Seven quantum particles joined as a network of 14 bonds: bounds from springs

Seven distinguishable particles of mass 1 move in the three-dimensional continuum at zero total momentum. They are bonded along 12, 17, 25, 26, 34, 35, 36, 37, 45, 46, 47, 56, 57, 67, and H = Σpᵢ²/2mᵢ + Σ_bonds v(r), with ħ = 1. Bound the ground-state energy E for v = −1/r and v = r.

Bounds are rounded outwards (lower ones down, upper ones up), and the constants in their formulas in the safe direction. Percentages come from the printed numbers.

If the kinetic energy is at least Σap², with each p conjugate to its bond, then E is at least the sum of the lowest levels e(a) of ap² + v. The naive split divides each particle's 1/2m equally among its bonds. Any springs kr²/2 on the bonds give a split that wastes nothing: if their ground state has ⟨r²⟩ = (3/2)D on a bond, then a = kD²/2 and p = Σₗ⟨rₗ·r⟩pₗ/⟨r²⟩ (optimized Hall–Post). In the tables D, a and e are rounded down in turn, and sums count each bond of a row. For k = 1 the normal modes' z = ω² solve (z − 5)(z − 6)(z⁴ − 17z³ + 101z² − 243z + 196) = 0, and are 1.69, 3.16, 5, 5.66, 6, 6.49, so Σω = ΣD ≈ 12.69.
bonds | naive a | D | a
12 | 1/4 + 1/6 = 5/12 | 1.118169 | 0.625150
17 | 1/4 + 1/10 = 7/20 | 1.077700 | 0.580718
25, 26 | 1/6 + 1/10 = 4/15 | 0.961632 | 0.462368
34 | 1/8 + 1/8 = 1/4 | 0.894427 | 0.399999
35, 36, 45, 46 | 1/8 + 1/10 = 9/40 | 0.865189 | 0.374276
37, 47 | 1/8 + 1/10 = 9/40 | 0.868568 | 0.377205
56 | 1/10 + 1/10 = 1/5 | 0.816496 | 0.333332
57, 67 | 1/10 + 1/10 = 1/5 | 0.830783 | 0.345100

For v = −1/r, scaling gives e(a) = −0.25/a. The best springs obey k ∝ 1/D^(3/2), solved by iteration (0.08 s) and rounded.
bond | naive e | e at k = 1 | tuned k | D | a | e
12 | −0.6000 | −0.4000 | 0.33 | 1.7946 | 0.5313 | −0.4706
17 | −0.7143 | −0.4306 | 0.38 | 1.6477 | 0.5158 | −0.4847
25 (×2) | −0.9375 | −0.5407 | 0.59 | 1.2265 | 0.4437 | −0.5635
34 | −1.0000 | −0.6251 | 0.87 | 0.9449 | 0.3883 | −0.6439
35 (×4) | −1.1112 | −0.6680 | 0.92 | 0.9105 | 0.3813 | −0.6557
37 (×2) | −1.1112 | −0.6628 | 0.9 | 0.9231 | 0.3834 | −0.6521
56 | −1.2500 | −0.7501 | 1 | 0.8614 | 0.3710 | −0.6739
57 (×2) | −1.2500 | −0.7245 | 0.96 | 0.8851 | 0.3760 | −0.6649
Summing over bonds gives E ≥ −14.6065 (naive), −8.7338 (k = 1) and −8.6569 (tuned k). Parabolas α + 0.215 kr²/2 that touch v lie above it, so envelope theory gives Σα + (3/2)Σω ≤ −11.5397 + 16.5920 × √0.215, and E ≤ −3.8463. A Gaussian with variances sD has ⟨H⟩ ≤ 4.1480/s − 11.040/√s, so E ≤ −7.3458 at s = 0.565. Write it as exp(−ρ²/4s). Any function of this hyperradius ρ sees at most −0.92178∇² − 44.854/ρ in 18 dimensions, the operator that reproduces those terms, so E ≤ −7.5522.
Thus −8.6569 ≤ E ≤ −7.5522. Relative to the best upper bound, the three splits fall short by 93%, 16% and 15%, and the envelope misses by 49%. Tuning the springs closes 7% of the gap left at k = 1.

For v = r, scaling gives e(a) ≥ 2.3381 a^(1/3). The best springs obey k ∝ 1/√D, solved by iteration (0.06 s) and rounded.
bond | naive e | e at k = 1 | tuned k | D | a | e
12 | 1.746 | 1.99920 | 0.83 | 1.213350 | 0.610970 | 1.98397
17 | 1.647 | 1.95067 | 0.84 | 1.161370 | 0.566487 | 1.93460
25 (×2) | 1.504 | 1.80797 | 0.91 | 1.004705 | 0.459291 | 1.80395
34 | 1.472 | 1.72272 | 0.95 | 0.911921 | 0.395009 | 1.71553
35 (×4) | 1.422 | 1.68497 | 0.97 | 0.879227 | 0.374924 | 1.68594
37 (×2) | 1.422 | 1.68936 | 0.97 | 0.884070 | 0.379066 | 1.69213
56 | 1.367 | 1.62114 | 1 | 0.827605 | 0.342465 | 1.63581
57 (×2) | 1.367 | 1.64000 | 0.99 | 0.844216 | 0.352786 | 1.65208
Summing over bonds gives E ≥ 20.506 (naive), 24.30827 (k = 1) and 24.30999 (tuned k). Parabolas α + 0.865 kr²/2 that touch v lie above it, so envelope theory gives Σα + (3/2)Σω ≤ 8.585 + 18.455 × √0.865, and E ≤ 25.750. A Gaussian with variances sD has ⟨H⟩ ≤ 4.6137/s + 21.571 √s, so E ≤ 24.380 at s = 0.568. Functions of its hyperradius see at most −1.0253∇² + 5.1555 ρ in 18 dimensions, so E ≤ 24.366.
Thus 24.30999 ≤ E ≤ 24.366. Relative to the best upper bound, the three splits fall short by 16%, 0.24% and 0.23%, and the envelope misses by 5.7%. Tuning the springs closes 3% of the gap left at k = 1.